13 repelling beads joined by 18 springs

Classical beads a to m move in three dimensions. Each of the springs ab, af, aj, al, bc, bg, cd, ch, cl, de, dg, ef, eh, ej, fg, hi, jk, lm has the energy r²/2, and each of the 78 pairs of beads adds 1/r, r being their distance. Springs can cross. Enclose the lowest energy E₀.

Bounds are rounded outwards (lower ones down, upper ones up), the best c down, and energies in other dimensions up. Gaps come from the printed bounds.

For any w > 0, 1/r ≥ m(w) − wr²/2 with m = (3/2)w^(1/3), and equality at w = 1/r³. Giving each pair a weight w leaves Σ m(w) plus a quadratic form in the positions, with the matrix Ω = L − L(w), where L is the springs' graph Laplacian and L(w) that of the weights. So Ω ⪰ 0 proves E₀ ≥ Σ m(w).

Equal weights. The degrees are 4, 3, 4, 3, 4, 3, 3, 3, 1, 3, 1, 3, 1, and det(λ − L) = λ(λ⁴ − 11λ³ + 40λ² − 54λ + 19)²(λ⁴ − 14λ³ + 64λ² − 108λ + 52). Its lowest nonzero root, 0.5328, must cover the eigenvalue 13w of L(w), so w = 0.04098 (rounded down) and E₀ ≥ 40.33.

Paths. There are 18, 27, 24, 9 pairs at graph distances D = 1, 2, 3, 4. Try w = c/D³. By Cauchy–Schwarz a pair's r² is at most D times the sum of r² along a shortest path, so it loads each spring there by c/D², shared equally among such paths. The loads, divided by c, are
aj al ch cl eh ej: 1 + 4/4 + (16/3)/9 + (5/2)/16 = 2.7488
hi jk lm: 1 + 2/4 + 5/9 + 4/16 = 2.3056
ab af bc cd de ef: 1 + 3/4 + (10/3)/9 + 1/16 = 2.1829
bg dg fg: 1 + 2/4 + (5/3)/9 + 1/16 = 1.7477
Loads up to 1 keep Ω ⪰ 0, so c ≈ 0.3638. The unrounded c gives m ≈ 1.0708, 0.5354, 0.3569, 0.2677 and E₀ ≥ 44.70. Testing Ω directly allows c = 0.4683, for 48.63.

Free weights. E is convex in the Gram matrix of the beads, so its minimum in 12 dimensions is easy to find, and its unrounded distances give the best w, here rounded down.
pairs | D | r | w | m
ab af bc cd de ef | 1 | 1.347 | 0.409 | 1.1134
aj al ch cl eh ej | 1 | 1.544 | 0.271 | 0.9707
bg dg fg | 1 | 1.222 | 0.548 | 1.2275
hi jk lm | 1 | 1.342 | 0.414 | 1.1180
ac ae ce | 2 | 1.789 | 0.174 | 0.8374
ag cg eg | 2 | 2.003 | 0.124 | 0.7480
ak am ci cm ei ek | 2 | 2.749 | 0.0481 | 0.5455
bd bf df | 2 | 1.604 | 0.242 | 0.9348
bh bj dj dl fh fl | 2 | 2.710 | 0.0502 | 0.5533
bl dh fj | 2 | 1.711 | 0.199 | 0.8757
hj hl jl | 2 | 2.753 | 0.0479 | 0.5448
ad be cf | 3 | 2.164 | 0.0986 | 0.6930
ah cj el | 3 | 2.704 | 0.0505 | 0.5544
bi bk dk dm fi fm | 3 | 4.000 | 0.0156 | 0.3748
bm di fk | 3 | 2.880 | 0.0418 | 0.5206
gh gj gl | 3 | 2.856 | 0.0429 | 0.5251
hk hm ij il jm kl | 3 | 3.875 | 0.0171 | 0.3864
ai ck em | 4 | 4.018 | 0.0154 | 0.3732
gi gk gm | 4 | 4.090 | 0.0146 | 0.3666
ik im km | 4 | 4.800 | 0.00904 | 0.3125
Ω has the diagonal 1.907, 0.679, 1.907, 0.679, 1.907, 0.679, 0.812, 1.521, 0.335, 1.521, 0.335, 1.521, 0.335, and exact elimination finds only the positive pivots 1.91, 0.496, 1.31, 0.453, 0.947, 0.217, 0.07, 0.647, 0.002, 0.488, 0.002, 0.01. So E₀ ≥ 52.559. Weights of 14 digits (0.01 s) give 52.590181, and with the best of 150 descents in 3D,
52.590181 ≤ E₀ ≤ 52.590182.

Relative to the upper bound, the gap is 23% with equal weights, 15% with paths, 7.5% with the best c and under 0.0001% with free weights. The relaxed optimum spans 3 dimensions (numerically), with Σx² = 18.2, 18.2, 11.6 along its principal axes. The best energies found in 1D (71.5764) and in 2D (54.7322) obey the same bound.